A particle in an octomino

· · A B C D E
F G H · · · ·

A to H are unit squares. Bound the lowest eigenvalue λ of the continuum −∇² in the lettered region, with ψ = 0 on its walls. How much does λ rise when one square is removed?

Bounds, including those on each rise, are rounded outwards (lower ones down, upper ones up). Gaps and rises come from the printed bounds.

Enlarging the region lowers λ, so the enclosing 7×2 box gives λ ≥ π²(1/49 + 1/4) ≥ 2.668. Rounding it into a disc of the same area 8 also lowers it (Faber–Krahn), so λ ≥ 2.4048²π/8 ≥ 2.271. Along a wall-to-wall chord of length ℓ, the kinetic energy is at least π²/ℓ² per unit probability. Summed over the axis-parallel chords through a point, 1/ℓ² is 1/25 + 1/4 = 29/100 in A; 1/9 + 1/4 = 13/36 in H; 1/25 + 1 = 26/25 in B, C, D and E; 1/9 + 1 = 10/9 in F and G. So λ ≥ 29π²/100 ≥ 2.862.

The inscribed 5×1 rectangle ABCDE gives λ ≤ 26π²/25 ≤ 10.27. A better trial state mixes the normalized ground states of three rectangles, each extended by zero: u₁ on ABCDE (5×1, level 10.27), u₂ on FGH (3×1, level 10.97) and u₃ on AH (1×2, level 12.34). Where they overlap, (∫uᵢuⱼ, ∫∇uᵢ·∇uⱼ) is (0.104, 0.300) for u₁u₃; (0.214, 0.767) for u₂u₃. These are rounded to the safe side, and ψ = 10u₁ + 8u₂ + 7u₃ has ∫ψ² ≥ 251.528 and ∫|∇ψ|² ≤ 2461.644, so λ ≤ 9.787.

Hersch's method gives each shared edge its own number p, and adds p∫ψ² over that edge to the energy on one side and −p∫ψ² on the other, which changes nothing in total. Each square then separates into intervals with these Robin coefficients at their ends (∞ at walls), and λ is at least the lowest square's level. The table gives each interval's two coefficients and its ground state, with rounded constants and coordinates measured within the square, and adds up the exact levels, each rounded down.

square | x ends: ground state | y ends: ground state | level ≥
A | (∞, 1.6): sin(2.20x) | (0, ∞): cos(πy/2) | 4.83 + 2.46 = 7.29
B | (−1.6, 1.6): exp(−1.6x) | (∞, ∞): sin(πy) | −2.56 + 9.86 = 7.30
C | (−1.6, 1.6): exp(−1.6x) | (∞, ∞): sin(πy) | −2.56 + 9.86 = 7.30
D | (−1.6, 1.7): sinh(1.60(1−x) + 1.7) | (∞, ∞): sin(πy) | −2.55 + 9.86 = 7.31
E | (−1.7, ∞): sinh(1.55(1−x)) | (∞, ∞): sin(πy) | −2.42 + 9.86 = 7.44
F | (∞, −1.7): sinh(1.55x) | (∞, ∞): sin(πy) | −2.42 + 9.86 = 7.44
G | (1.7, −1.6): sinh(1.60x + 1.7) | (∞, ∞): sin(πy) | −2.55 + 9.86 = 7.31
H | (1.6, ∞): sin(2.20(1−x)) | (∞, 0): sin(πy/2) | 4.83 + 2.46 = 7.29

Hence λ ≥ 7.29, set by A and H. Subdividing tightens this. Each row below uses the optimal p on its grid for the lower bound, and Rayleigh–Ritz with piecewise biquadratic functions for the upper one. Graded parts grow as 1:3:5:… from both ends.

parts per side | numbers p | functions | lower | upper | gap/upper | time
1 | 7 | 15 | 7.30 | 8.78 | 17% | 9 ms
2 equal | 46 | 93 | 7.82 | 8.64 | 9.5% | 10 ms
4 equal | 220 | 441 | 8.19 | 8.57 | 4.4% | 30 ms
8 equal | 952 | 1905 | 8.37 | 8.54 | 2.0% | 0.1 s
8 graded | 952 | 1905 | 8.440 | 8.525 | 1.0% | 0.1 s
16 graded | 3952 | 7905 | 8.497 | 8.522 | 0.29% | 0.5 s

The certificate's 7.29 closes 78% of the gap between the chords' 2.862 and the upper bound 8.522.

Removing a square can only raise λ. The same method encloses the new level, here for six of the squares, favouring the well-occupied ones, beside the (uncertified) probability that each held before. Rises are measured from [8.497, 8.522].

removed | probability | lower | upper | rise
A, which cuts off FGH | 38% | 10.48 | 10.49 | 22% to 24%
B, which cuts off CDE | 11% | 9.380 | 9.407 | 10% to 11%
E | <0.1% | 8.482 | 8.523 | at most 0.31%
F | 0.7% | 8.545 | 8.587 | 0.26% to 1.1%
G, which cuts off F | 11% | 9.334 | 9.359 | 9.5% to 11%
H, which cuts off FG | 38% | 10.26 | 10.27 | 20% to 21%